50 spins with all-to-all anisotropic exchange: bounds from sums of squares

50 spins ½ in a fully symmetric state have antiferromagnetic couplings along x and ferromagnetic ones along y, in a field (0, 0, 120). On the 51 states of S = 25, with [S_x, S_y] = iS_z,
H = S_x² − 2 S_y² − 120 S_z.
Bound the lowest eigenvalue E.

Bounds are rounded outwards (lower ones down, upper ones up). Gaps and percentages come from the printed numbers, unless stated otherwise.

A coherent state along the unit vector n has ⟨S_x²⟩ = 612.5 n_x² + 12.5, so ⟨H⟩ = 612.5 n_x² − 1225 n_y² − 3000 n_z − 12.5. At n = (0, 0, 1), E ≤ −3012.5. At the unrounded minimum the curvatures of ⟨H⟩/S are 22.00 and 169.0, so harmonic fluctuations would lower its −3012.50 by (√169.0 − √22.00)²/4, to −3029.76 (uncertified). With m the projection on the unrounded best n, the states m = 24 and 23 lie 95.5 and 192 above m = 25, and |⟨25|H|23⟩| ≈ 52.5. Mixing m ≥ 23 gives E ≤ −3025.91, m ≥ 21 gives E ≤ −3028.66, m ≥ 17 gives E ≤ −3029.31 and m ≥ 9 gives E ≤ −3029.33.

Berezin–Lieb. H is an integral over coherent-state projectors, which resolve the identity, of a function found by S_x → 26 n_x and S_x² → 26·26.5 n_x² − 13. So E is at least that function's minimum on the sphere. The function is 689 n_x² − 1378 n_y² − 3120 n_z + 13. Adding 1557.14 (n² − 1) and completing squares, E ≥ 13 − 1557.14 − 1560²/1557.14 ≥ −3107.1.

Real squares. Adding 2.35 times the Casimir S_x² + S_y² + S_z² = 650 gives H + 1527.5 = 3.35 S_x² + 0.35 S_y² + 2.35 S_z² − 120 S_z. Completing each square, E ≥ −1527.5 − 60²/2.35 ≥ −3059.5. Equality would need the sharp values S_x = 0, S_y = 0 and S_z ≈ 25.5, against ΔS_x ΔS_y ≥ |⟨S_z⟩|/2 ≈ 12.75.

Complex squares are positive too, and bring in the commutators:
A = 3.41 S_x + 1.18 iS_y, A†A = 11.6281 S_x² + 1.3924 S_y² − 4.0238 S_z,
B = 2.41 S_z − 59.41, B†B = 5.8081 S_z² − 286.3562 S_z + 3529.5481.
With 2.41 times the Casimir,
H + 1566.5 = 3.41 S_x² + 0.41 S_y² + 2.41 S_z² − 120 S_z = A†A/3.41 + B†B/2.41 + r S_y² − 59.41²/2.41,
where r = 0.41 − 1.18²/3.41 ≈ 0.0017 > 0. So E ≥ −1566.5 − 59.41²/2.41 ≥ −3031.05.

Diagonalization gives E ≤ −3029.3315, which is about 16.8 below the best coherent state's −3012.50. Gaps are shares of that 16.8. The ground state's unrounded moments give ⟨A†A/3.41⟩ ≈ 0.25, ⟨B†B/2.41⟩ ≈ 1.4 and ⟨r S_y²⟩ ≈ 0.053. The harmonic estimate is too low by 2.6%. The best sums of squares of polynomials of degree d in the spin give these bounds, beside the (uncertified) moments of their dual solutions. Each row has its own certificate, which isn't printed, so d = 1 can beat the rounded squares above.
d | operators | E ≥ | gap | ⟨S_x²⟩ | ⟨S_y²⟩ | ⟨S_z²⟩ | ⟨S_z⟩ | time
1 | 4 | −3030.9778 | 9.8% | 4.26 | 35.78 | 609.96 | 24.70 | 20 ms
2 | 9 | −3029.3321 | 0.0036% | 4.84 | 31.73 | 613.43 | 24.76 | 50 ms
exact | – | −3029.3316 | – | 4.84 | 31.73 | 613.43 | 24.76 | –

For other spins, with the linear terms multiplied by S/25, the energy, that scale and each method's gap are below. The row S = 25 uses the figures above, and the others unrounded ones.
S | E ≤ | scale | Berezin–Lieb | real squares | d = 1 | d = 2
6 | −179.1 | 3.33 | 575% | 226% | 36% | ≤0.01%
25/2 | −764.1 | 7.85 | 499% | 195% | 19% | ≤0.01%
25 | −3029.3 | 16.8 | 463% | 180% | 9.8% | 0.0036%
50 | −12060.0 | 35.0 | 441% | 169% | 5.1% | ≤0.01%
100 | −48121.6 | 71.6 | 430% | 165% | 2.6% | ≤0.01%